The magnetization curve of a spin-½ Heisenberg strip with four sites, two triangles and one square per cell

Each cell n ∈ ℤ has spins aₙ, bₙ, cₙ and dₙ of length ½ (ħ = 1), and

H = H₀ − h Sᶻ_total, with H₀ = Σₙ [aₙ·bₙ + aₙ·cₙ + cₙ·bₙ₊₁ + bₙ·cₙ + cₙ·aₙ₊₁ + bₙ·dₙ + dₙ·aₙ₊₁].

Bound M, the ground state's Sᶻ per cell, for h ≥ 0.

Bounds on energies, M and h are rounded outwards (lower ones down, upper ones up). Widths come from the printed bounds.

Let e(h) be the ground-state energy per cell. At h = 0.6, the translates of

K = 0.5 a₁·b₁ + 0.5 a₂·b₂ + a₁·c₁ + c₁·b₂ + b₁·c₁ + c₁·a₂ + b₁·d₁ + d₁·a₂ − 0.1 aᶻ₁ − 0.5 aᶻ₂ − 0.5 bᶻ₁ − 0.1 bᶻ₂ − 0.6 cᶻ₁ − 0.6 dᶻ₁

add up to H. The lowest sectors of K begin at −2.152 for total Sᶻ = −1 (15 states), −2.365 for 0 (20), −2.377 for 1 (15) and −1.539 for 2 (6). So e(0.6) ≥ −2.377.

Below, L ≤ e comes in the same way from clusters of up to ten spins, with the best added operator that cancels between translates. These are separate certificates, which are not printed, and L(0.6) = −2.172 improves on the bound from K. A matrix-product state with ⟨H₀⟩ ≤ ε and magnetization m (both rounded safely) gives e ≤ U = ε − hm, rounded up. Reversing all spins shows that M ≥ 0 for h > 0. A ground state at h is a trial state at h′, so (h′ − h)M ≤ U(h) − L(h′), and the best h′ on each side gives the last column. A cluster certificate proves M = 2 for h > 3.281.

h | ε | m | U | L | proved M
0 | −2.1267 | 0 | −2.1267 | −2.154 | within ±0.076
0.3 | −2.1267 | 0 | −2.1267 | −2.156 | 0 to 0.16
0.6 | −2.0622 | 0.1151 | −2.1312 | −2.172 | 0 to 0.41
0.9 | −1.9008 | 0.3333 | −2.2007 | −2.253 | 0.09 to 0.60
1.2 | −1.7034 | 0.5212 | −2.3288 | −2.379 | 0.26 to 0.79
1.5 | −1.4124 | 0.7359 | −2.5162 | −2.564 | 0.45 to 1.01
1.8 | −0.9805 | 1 | −2.7805 | −2.819 | 0.72 to 1.15
2.1 | −0.7643 | 1.1053 | −3.0854 | −3.123 | 0.88 to 1.35
2.4 | −0.3339 | 1.2976 | −3.4481 | −3.498 | 1.08 to 1.49
2.7 | 0.059 | 1.4517 | −3.8605 | −3.893 | 1.22 to 1.65
3 | 0.5482 | 1.623 | −4.3208 | −4.354 | 1.42 to 1.77
3.3 | 1.75 | 2 | −4.85 | −4.85 | 2

The trial states stay at m ≈ 0 from h = 0 to 0.3, but with U − L up to 0.0293 there, M is held only loosely. The trial state at h = 0 has, averaged over n, ⟨aₙ·bₙ⟩ = 0.104, ⟨aₙ·cₙ⟩ = −0.208, ⟨cₙ·bₙ₊₁⟩ = −0.208, ⟨bₙ·cₙ⟩ = −0.420, ⟨cₙ·aₙ₊₁⟩ = −0.420, ⟨bₙ·dₙ⟩ = −0.487 and ⟨dₙ·aₙ₊₁⟩ = −0.487.

At h = 0.3, the rows 0 and 0.6 give (−2.154 + 2.1267)/0.3 ≤ M ≤ (−2.1267 + 2.172)/0.3. That interval depends on the cluster (a run of sites in the order a₁, b₁, c₁, d₁, a₂, …) as follows. The row a₁…b₂ beats the −2.377 of K on the same cluster, because K has only simple weights and no other added operator.

best of up to three clusters of each length, by the sum of both L | L(0) | L(0.6) | M(0.3) | width, as a part of saturation | time
a₁…b₂ | −2.247 | −2.375 | 0 to 0.83 | 42% | 0.1 s
a₁…c₂ | −2.241 | −2.301 | 0 to 0.59 | 30% | 0.2 s
a₁…d₂ | −2.236 | −2.246 | 0 to 0.40 | 20% | 0.4 s
c₁…c₃ | −2.171 | −2.192 | 0 to 0.22 | 11% | 1 s
first table (up to 10 spins) | −2.154 | −2.172 | 0 to 0.16 | 8.0% | 8 s

The rounded table can't prove an exactly flat plateau, but it limits how wide one can be. A state of magnetization M has ⟨H₀⟩ ≥ L + hM for every row of the first table. To be a ground state it must lie at or below every trial energy, which is possible only between the fields listed here for chosen values of M.

M | ⟨H₀⟩ ≥ | lowest h | highest h
0 | −2.154 | 0 | (−1.9008 + 2.154)/0.3333 ≤ 0.76
1 | −1.019 | (−1.019 + 1.4124)/(1 − 0.7359) ≥ 1.48 | (−0.3339 + 1.019)/(1.2976 − 1) ≤ 2.31